Ising model on the strained honeycomb lattice, with J₁, J₂, J₄′ and h

The infinite strained honeycomb lattice has sites (0,0), (0,2), repeated with periods (1,3) and (−1,3), with metric R² = 4x² + y². Each site has a spin σ = ±1, and H = Σ J σᵢσⱼ − Σ h σᵢ, counting each pair once, with couplings labelled by symmetry class.

class | R² | example | pairs per site
1 | 4 | (0,0) to (0,2) | 1/2
2 | 5 | (1,−1) to (0,0) | 1
4′ | 16 | (0,−4) to (0,0) | 1/2

Bound the ground-state energy per site, E₀, for (J₁, J₂, J₄′, h) = (−4, 1, 1, 1), (4, 1, −1, 5), (−12, 1, 5, 2), (3, −3, −3, 2) and (6, 1, −3, 1).

With spatial averages M = ⟨σ⟩ and C = ⟨σᵢσⱼ⟩, the energy per site is E = (1/2)J₁C₁ + J₂C₂ + (1/2)J₄′C₄′ − hM. An inequality that holds in every state of a small cluster can be averaged over all the cluster's symmetry images. That makes it a linear constraint on these moments in any configuration, periodic or not. Below, a, b, c, … are the values on a cluster's sites, in order, and brackets give the classes of their pairs. Each step adds a constraint that the last optimum violates, and minimizes E again. The steps were picked from a wider search, with the final certificate known.

For (−4, 1, 1, 1), E = −M − 2C₁ + C₂ + (1/2)C₄′. Term by term, E ≥ −9/2 at the moments (M, C₁, C₂, C₄′) = (1, 1, −1, −1).
On the pair a (0,−4), b (0,0) [in class 4′], L₁ = ⟨(1−a)(1−b)⟩ = 1 − 2M + C₄′ ≥ 0. It was −2 at the last optimum; now linear programming gives E ≥ −7/2 at (1, 1, −1, 1).
On (1,−1), (0,0) [in class 2], L₂ = ⟨(1−a)(1−b)⟩ = 1 − 2M + C₂ ≥ 0. It was −2, but (0, 1, −1, −1) still reaches −7/2.
On the 4-site cluster a (0,0), b (0,2), c (1,3), d (1,−1) [ab in class 1; bc, da in 2; cd in 4′], one of a = b, b ≠ c, c ≠ d, d ≠ a must fail. Their failure rates obey (1 − C₁)/2 + 2(1 + C₂)/2 + (1 + C₄′)/2 ≥ 1, or L₃ = 2 − C₁ + 2C₂ + C₄′ ≥ 0. It was −2; now E ≥ −17/6 at (1/3, 1, −1/3, −1/3).
The certificate is E + 17/6 = (1/6)L₁ + (1/3)L₂ + (1/3)L₃ + (5/3)(1 − C₁), in which no term is negative. From above, a search of periodic cells suggests σ = −1 only where y ≡ 0, 2 mod 9 (6-site cell). Per cell 0 of 3, 4 of 6 and 2 of 3 pairs are antiparallel, which matches the optimum, so E₀ = −17/6.
Relative to the ordering energy (a uniformly random configuration’s energy minus this one’s), 17/6, the gap went 59%, 24%, 24%, 0, and dropping one constraint reopens it to 5.9% (L₁), 24% (L₂) or 24% (L₃). As C₄′ = −1/3 + (2/3)L₁ − (2/3)L₂ + (1/3)L₃ − (1/3)(1 − C₁), any configuration within ε of E₀ has −1/3 − 2ε ≤ C₄′ ≤ −1/3 + 4ε.

For (4, 1, −1, 5), E = −5M + 2C₁ + C₂ − (1/2)C₄′. With L₁ to L₃, E ≥ −13/2 at (1, −1, 1, 1).
On (0,0), (0,2) [in class 1], L₄ = ⟨(1−a)(1−b)⟩ = 1 − 2M + C₁ ≥ 0. It was −2; now E ≥ −7/2 at (0, −1, −1, 1).
On a (1,3), b (1,−1), c (0,0), d (0,2) [cd in 1; bc, da in 2; ab in 4′], one of a = b, b ≠ c, c ≠ d, d ≠ a must fail. Their failure rates obey (1 − C₄′)/2 + 2(1 + C₂)/2 + (1 + C₁)/2 ≥ 1, or L₅ = 2 + C₁ + 2C₂ − C₄′ ≥ 0. It was −2; now E ≥ −19/6 at (1/3, −1/3, −1/3, 1).
The certificate is E + 19/6 = (2/3)L₂ + (11/6)L₄ + (1/6)L₅ + (1/3)(1 − C₄′). Take σ = −1 only where y ≡ 0, 5 mod 9 (6-site cell). Per cell 2 of 3, 4 of 6 and 0 of 3 pairs are antiparallel, which matches the optimum, so E₀ = −19/6.
Relative to the ordering energy, 19/6, the gap went 105%, 11%, 0, and dropping one constraint reopens it to 42% (L₂), 105% (L₄) or 11% (L₅). For general couplings the multipliers are (J₂ + h − J₁)/3 on L₂, (2J₁ − 2J₂ + h)/6 on L₄, (J₁ + 2J₂ − h)/6 on L₅ and (h − J₁ − 2J₂ − 3J₄′)/6 on (1 − C₄′). Varying J₂ alone, the proof holds for 1/2 ≤ J₂ ≤ 2. Below 1/2 the structure is beaten by σ = +1 everywhere, with moments (1, 1, 1, 1). Above 2 it is beaten by σ = −1 only where y ≡ 0 mod 3 (2-site cell), with moments (0, −1, −1, −1).

For (−12, 1, 5, 2), E = −2M − 6C₁ + C₂ + (5/2)C₄′. With L₁ to L₅, E ≥ −17/2 at (0, 1, 0, −1).
The certificate is E + 17/2 = L₁ + (1/2)L₃ + (11/2)(1 − C₁) + (1 + C₄′). Take σ = −1 only where 3x − y ≡ 0, 10 mod 12 (4-site cell). Per cell 0 of 2, 2 of 4 and 2 of 2 pairs are antiparallel, which matches the optimum, so E₀ = −17/2.
Relative to the ordering energy, 17/2, dropping one constraint reopens the gap to 12% (L₁) or 12% (L₃). The simpler choice of σ = +1 everywhere has moments (1, 1, 1, 1), so the certificate's nonzero terms are L₃ = 4 and 1 + C₄′ = 2, and it lies (1/2)·4 + 2 = 4 above the lower bound.

For (3, −3, −3, 2), E = −2M + (3/2)C₁ − 3C₂ − (3/2)C₄′. With L₁ to L₅, E ≥ −6 at (0, −1, 1, 1).
On a (0,0), b (1,−1), c (1,3), d (0,2) [da in 1; ab, cd in 2; bc in 4′], one of a = b, b = c, c = d, d ≠ a must fail. Their failure rates obey 2(1 − C₂)/2 + (1 − C₄′)/2 + (1 + C₁)/2 ≥ 1, or L₆ = 2 + C₁ − 2C₂ − C₄′ ≥ 0. It was −2; now E ≥ −5 at (1, 1, 1, 1).
The certificate is E + 5 = L₄ + (1/2)L₆ + 2(1 − C₂) + (1 − C₄′). Take σ = +1 everywhere. Per cell 0 of 1, 0 of 2 and 0 of 1 pairs are antiparallel, which matches the optimum, so E₀ = −5.
Relative to the ordering energy, 5, the gap went 20%, 0, and dropping one constraint reopens it to 20% (L₆). Dropping just L₄ costs nothing. For general couplings the multipliers are h/2 on L₄, (J₁ − h)/2 on L₆, h − J₁ − J₂ on (1 − C₂) and (h − J₁ − J₄′)/2 on (1 − C₄′). Varying J₂ alone, the proof holds for J₂ ≤ −1. Above −1 the structure is beaten by σ = −1 only where x + y ≡ 0 mod 4 (4-site cell), with moments (0, −1, 0, 1).

For (6, 1, −3, 1), E = −M + 3C₁ + C₂ − (3/2)C₄′. With L₁ to L₆, E ≥ −9/2 at (0, −1, 0, 1).
The certificate is E + 9/2 = (1/2)L₄ + (1/2)L₅ + 2(1 + C₁) + (1 − C₄′). Take σ = −1 only where x + y ≡ 0 mod 4 (4-site cell). Per cell 2 of 2, 2 of 4 and 0 of 2 pairs are antiparallel, which matches the optimum, so E₀ = −9/2.
Relative to the ordering energy, 9/2, dropping one constraint reopens the gap to 11% (L₄) or 22% (L₅). The simpler choice of σ = −1 only where y ≡ 0 mod 3 (2-site cell) has moments (0, −1, −1, −1), so the certificate's nonzero term is 1 − C₄′ = 2, and it lies 2 above the lower bound.

The searches whose results were kept took 0.4 s.